First stop band for sound in a laminate of six layers

Longitudinal waves cross an infinite laminate of period 1, obeying −(p u′)′ = λ w u with λ = (2πν)². Its layers have thicknesses d = 0.05, 0.25, 0.25, 0.2, 0.15 and 0.1, moduli p = 10, 5, 10, 20, 50 and 4, and densities w = 3, 8, 5, 3, 2 and 8. Bound the frequencies ν₁ and ν₂ at the edges of the first gap.

Bounds are rounded outwards (lower ones down, upper ones up). Percentages come from the printed numbers, and those after “at least” are rounded down.

The edges are the two lowest antiperiodic eigenvalues λⱼ = 1/xⱼ, and by Hadamard's theorem the period's transfer matrix has (2 + tr T)/4 = Π(1 − λxⱼ). A layer with r = d/p, m = wd and φ² = λrm multiplies (u, pu′) by [[cos φ, r sin φ/φ], [−λm sin φ/φ, cos φ]]. The running product T is a power series with exact rational coefficients, shown here cut short and rounded:

through layer | r | m | T₁₁ | T₁₂ | T₂₁ | T₂₂
1 | 0.005 | 0.15 | 1 − 0.000375λ + 2.3438×10⁻⁸λ² | 0.005 − 6.2500×10⁻⁷λ | −0.15λ + 1.8750×10⁻⁵λ² | 1 − 0.000375λ + 2.3438×10⁻⁸λ²
2 | 0.05 | 2 | 1 − 0.057875λ + 0.00056138λ² | 0.055 − 0.0011027λ | −2.15λ + 0.041602λ² | 1 − 0.060375λ + 0.00060336λ²
3 | 0.025 | 1.25 | 1 − 0.12725λ + 0.0028264λ² | 0.08 − 0.0036017λ | −3.4λ + 0.15405λ² | 1 − 0.14475λ + 0.0033239λ²
4 | 0.01 | 0.6 | 1 − 0.16425λ + 0.0047841λ² | 0.09 − 0.0052992λ | −4λ + 0.2412λ² | 1 − 0.19575λ + 0.0059686λ²
5 | 0.003 | 0.3 | 1 − 0.1767λ + 0.0055835λ² | 0.093 − 0.0059274λ | −4.3λ + 0.29232λ² | 1 − 0.2232λ + 0.0076505λ²
6 | 0.025 | 0.8 | 1 − 0.2942λ + 0.015033λ² | 0.118 − 0.0125207λ | −5.1λ + 0.47935λ² | 1 − 0.3076λ + 0.014889λ²

The full, unrounded product has
(2 + tr T)/4 ≈ 1 − 0.15045 λ + 0.007480639 λ² − 0.0001483543 λ³ + 1.573838×10⁻⁶ λ⁴ − 1.037995×10⁻⁸ λ⁵ + …

The xⱼ are the Green's operator's eigenvalues, all positive, and Newton's identities give its traces sₙ = Σ xⱼⁿ:
s₁ = Σr Σm/4 = 0.118×5.1/4 = 0.15045
s₂ ≈ 0.15045 s₁ − 0.007480639 × 2 ≈ 0.007673925
s₃ ≈ 0.15045 s₂ − 0.007480639 s₁ + 0.0001483543 × 3 ≈ 0.0004741428
s₄ ≈ 0.15045 s₃ − 0.007480639 s₂ + 0.0001483543 s₁ − 1.573838×10⁻⁶ × 4 ≈ 2.995347×10⁻⁵
s₅ ≈ 0.15045 s₄ − 0.007480639 s₃ + 0.0001483543 s₂ − 1.573838×10⁻⁶ s₁ + 1.037995×10⁻⁸ × 5 ≈ 1.913184×10⁻⁶

Since x₁ ≤ s₁, ν₁ ≥ 0.410 (Lyapunov, Krein). The ratio sₙ/sₙ₋₁ bounds x₁ from below, being a weighted mean of the xⱼ. Likewise the roots of (s₃ − xs₂)(s₅ − xs₄) = (s₄ − xs₃)² are Ritz values, and bound x₁ and x₂ from below. From these s₂ to s₅, x² − 0.0949458x + 0.00196306 ≈ 0, so x₁ ≥ 0.064520 and x₂ ≥ 0.0304. Each leaves less of s₅ for the other: x₁⁵ + x₂⁵ ≤ s₅, with x₂ ≤ x₁, gives x₁ ≤ 0.071642 and x₂ ≤ 0.0603. The exact traces confirm all four. Without rounding, in terms of ν = 1/(2π√x), and ending at other traces, against a true gap of about 0.07050 (uncertified, from the roots of 2 + tr T):

last trace | ν₁ | ν₂ | share of the gap proved
1 | ≥ 0.410 | ≥ 0.580 | none
2 | [0.537, 0.705] | ≥ 0.639 | none
3 | [0.569, 0.641] | ≥ 0.639 | none
4 | [0.585, 0.633] | [0.644, 1.989] | 15.6%
5 | [0.594, 0.627] | [0.648, 0.913] | 29.8%
6 | [0.6064, 0.6165] | [0.664, 0.709] | 67.4%
7 | [0.6106, 0.6120] | [0.6784, 0.6848] | 94.2%
8 | [0.61118, 0.61132] | [0.68130, 0.68212] | 99.3%
9 | [0.611239, 0.611253] | [0.68169, 0.68180] | 99.9%

Nine traces take 33 ms and forbid 0.611253 < ν < 0.68169, a band 11% as wide as its central frequency. By their upper bounds, the two edges supply at least 45% and 36% of s₁, and 65% and 34% of s₃. The travel time is Σ√(rm) ≈ 0.0274 + 0.316 + 0.177 + 0.0775 + 0.0300 + 0.141, so Bragg's condition gives ν ≈ 0.650, inside the gap.